Two qubits with antisymmetric exchange, and two modes with rotating-wave and anisotropic coupling

With Pauli matrices X, Y, Z and untruncated oscillators a and b, in units of a's quantum,
H = −0.25(X₁Z₂ − Z₁X₂) + a†a + b†b + [(0.4(X₁ + X₂) − 0.4i(Y₁ + Y₂))a† + h.c.] + [(0.4(X₁ + X₂) − 0.2i(Y₁ + Y₂))b† + h.c.].
Bound the ground energy E from below, by sums of squares and by constraints on the ground state's moments.

Bounds are rounded outwards (lower ones down, upper ones up). Gaps and percentages come from the printed numbers, unless stated otherwise.

H is real. A Ritz state with up to 10 quanta gives E ≤ −1.61145159, which is S ≈ 1.11 below the uncoupled level at −0.500. Dropping the squares A†A with A = 0.4(X₁ + X₂) − 0.4i(Y₁ + Y₂) + a and A†A with A = 0.4(X₁ + X₂) − 0.2i(Y₁ + Y₂) + b leaves −1.04 − 0.48(Z₁ + Z₂) − 0.64X₁X₂ − 0.25(X₁Z₂ − Z₁X₂) − 0.4Y₁Y₂, so E ≥ −2.1050, a gap of 0.44 S.

Any other squares A†A may be dropped too, if what remains acts on the qubits alone. Letting A combine a, a†, b, b† and qubit operators of the same symmetry gives −1.7818, closing 65% of that gap. Further terms in A, the best pair first, with the runners-up in brackets:
Z₁a and Z₁a†: −1.6853, 85% closed (in their place, the pair with Z₂a would reach about −1.6853 and that with Z₁b −1.7191).
Z₁b and Z₁b†: −1.6459, 93% closed (in their place, the pair with Z₂a would reach about −1.6712 and that with Z₂b −1.6717).
X₁X₂b and X₁X₂b†: −1.6384, 95% closed (in their place, the pair with iY₁X₂b would reach about −1.6384 and that with Z₂b −1.6392).
iY₁b and iY₁b†: −1.6320, 96% closed (in their place, the pair with X₁a would reach about −1.6321 and that with Z₁X₂b −1.6332).
Z₁Z₂a and Z₁Z₂a†: −1.6275, 97% closed (in their place, the pair with iY₁a would reach about −1.6287 and that with X₁X₂a −1.6287).

Pruned and rounded, such a certificate is H = R + Σ Qᵢⱼvᵢ†vⱼ, with Q positive semidefinite and given by its lower triangle:
v = (X₁, iY₁, X₂, iY₂, X₁Z₂, iZ₁Y₂, a, a†, b, b†),
Q = [0.376; −0.017, 0.221; 0.316, −0.119, 0.324; 0.05, 0.236, −0.075, 0.269; −0.075, −0.132, 0.007, −0.16, 0.107; −0.036, −0.009, −0.024, −0.017, 0.015, 0.006; 0.253, −0.313, 0.324, −0.277, 0.091, −0.019, 0.898; 0.147, 0.087, 0.076, 0.123, −0.091, −0.019, 0, 0.102; 0.323, −0.124, 0.375, −0.102, 0.068, −0.012, −0.066, 0.039, 0.952; 0.077, 0.076, 0.025, 0.098, −0.068, −0.012, −0.039, 0.066, 0, 0.048].
Expanding reproduces H's terms with oscillators, for example:
X₁a: 0.253 + 0.147 = 0.4
iY₁a: 0.313 + 0.087 = 0.4
X₂a: 0.324 + 0.076 = 0.4
iY₂a: 0.277 + 0.123 = 0.4
X₁b: 0.323 + 0.077 = 0.4
iY₁b: 0.124 + 0.076 = 0.2
X₂b: 0.375 + 0.025 = 0.4
iY₂b: 0.102 + 0.098 = 0.2
a†a: 0.898 + 0.102 = 1
b†b: 0.952 + 0.048 = 1
What remains is R = −1.453 − 0.312(X₁X₂ + Z₁Z₂) − 0.25(X₁Z₂ − Z₁X₂) − 0.4Y₁Y₂, whose lowest eigenvalue gives E ≥ −1.853. This short version closes 51% of the first gap.

Allowing every A that is linear in the oscillators is the same as minimizing ⟨H⟩ over moments of degree 2 with all ⟨A†A⟩ ≥ 0, and gives −1.6158. An eigenstate also has ⟨[H, O]⟩ = 0, which that optimum violates. Of the most violated cases, these four gain most, with shares from unrounded bounds:
[H, X₂b] = −0.4 − 0.2Z₂ − 0.4X₁X₂ + 0.2iY₁X₂ − X₂b − 0.5iX₁Y₂b + 0.8(Z₂ab − Z₂a†b) + 0.4(Z₂b² − Z₂b†b) has the mean 0.027. Imposed alone, it closes 8.5% of what is left.
[H, X₁b] = −0.4 − 0.2Z₁ − 0.4X₁X₂ + 0.2iX₁Y₂ − X₁b + 0.5iY₁X₂b + 0.8(Z₁ab − Z₁a†b) + 0.4(Z₁b² − Z₁b†b) has the mean 0.027. Imposed alone, it closes 8.5% of what is left.
[H, X₂a] = −0.4 − 0.4Z₂ − 0.4X₁X₂ + 0.4iY₁X₂ − X₂a − 0.5iX₁Y₂a + 0.8(Z₂a² − Z₂a†a) + 0.4(Z₂ab − Z₂b†a) has the mean 0.027. Imposed alone, it closes 5.2% of what is left.
[H, X₁a] = −0.4 − 0.4Z₁ − 0.4X₁X₂ + 0.4iX₁Y₂ − X₁a + 0.5iY₁X₂a + 0.8(Z₁a² − Z₁a†a) + 0.4(Z₁ab − Z₁b†a) has the mean 0.027. Imposed alone, it closes 5.2% of what is left.
A ground state has ⟨O†[H, O]⟩ ≥ 0 as well, since O cannot lower its energy. The cases that limit the fourth moments are
O = a²: ⟨0.8(X₁a†²a + X₂a†²a) − 0.8i(Y₁a†²a + Y₂a†²a) + 2a†²a²⟩ ≤ 0.
O = ab: ⟨0.4(X₁a†b†a + X₂a†b†a + X₁a†b†b + X₂a†b†b) − 0.2i(Y₁a†b†a + Y₂a†b†a) − 0.4i(Y₁a†b†b + Y₂a†b†b) + 2a†b†ab⟩ ≤ 0.
O = b²: ⟨0.8(X₁b†²b + X₂b†²b) − 0.4i(Y₁b†²b + Y₂b†²b) + 2b†²b²⟩ ≤ 0.

In the table O runs over the products whose commutator fits the degree, and ⟨Oᵢ†[H, Oⱼ]⟩ is a positive matrix.
constraints | moments | lower bound | gap/S | time
degree 2: squares | 125 | −1.6158 | 0.0039 | 30 ms
and [H, O] | 125 | −1.6144 | 0.0027 | 40 ms
and O†[H, O] | 125 | −1.6144 | 0.0027 | 80 ms
degree 4: squares alone | 571 | −1.6158 | 0.0039 | 0.9 s
and O†[H, O] for O = a², ab, b² | 571 | −1.61178 | 3.0e-4 | 0.6 s
and [H, O] | 571 | −1.61159 | 1.2e-4 | 0.9 s
and O†[H, O] | 571 | −1.61145161* | 1.8e-8 | 4 s
*Proved, but the solver was too inaccurate to tell whether these constraints give more.
Squares of degree 4 alone gain nothing, as their quartic terms cannot cancel. The solver's residuals are bounded with the ground state's ‖aᵏψ‖ ≤ 1.6ᵏ and ‖bᵏψ‖ ≤ 1.2ᵏ, which follow from taking those powers for O. Maximizing ⟨H⟩ under the last row's constraints gives E ≤ −1.61133 with no trial state.

With ⟨H⟩ held below the Ritz bound, the sixth row encloses these moments of the equal mixture of ground states:
moment | first row's optimum (uncertified) | proved
⟨X₁Z₂⟩ | 0.188 | [0.189, 0.192]
⟨Z₁X₂⟩ | −0.188 | [−0.192, −0.189]
⟨X₁a⟩ | −0.591 | [−0.581, −0.579]
⟨iY₁a⟩ | −0.282 | [−0.286, −0.284]
⟨X₂a⟩ | −0.591 | [−0.581, −0.579]
⟨iY₂a⟩ | −0.282 | [−0.286, −0.284]
⟨X₁b⟩ | −0.562 | [−0.551, −0.549]
⟨iY₁b⟩ | −0.170 | [−0.1724, −0.1716]
⟨X₂b⟩ | −0.562 | [−0.551, −0.549]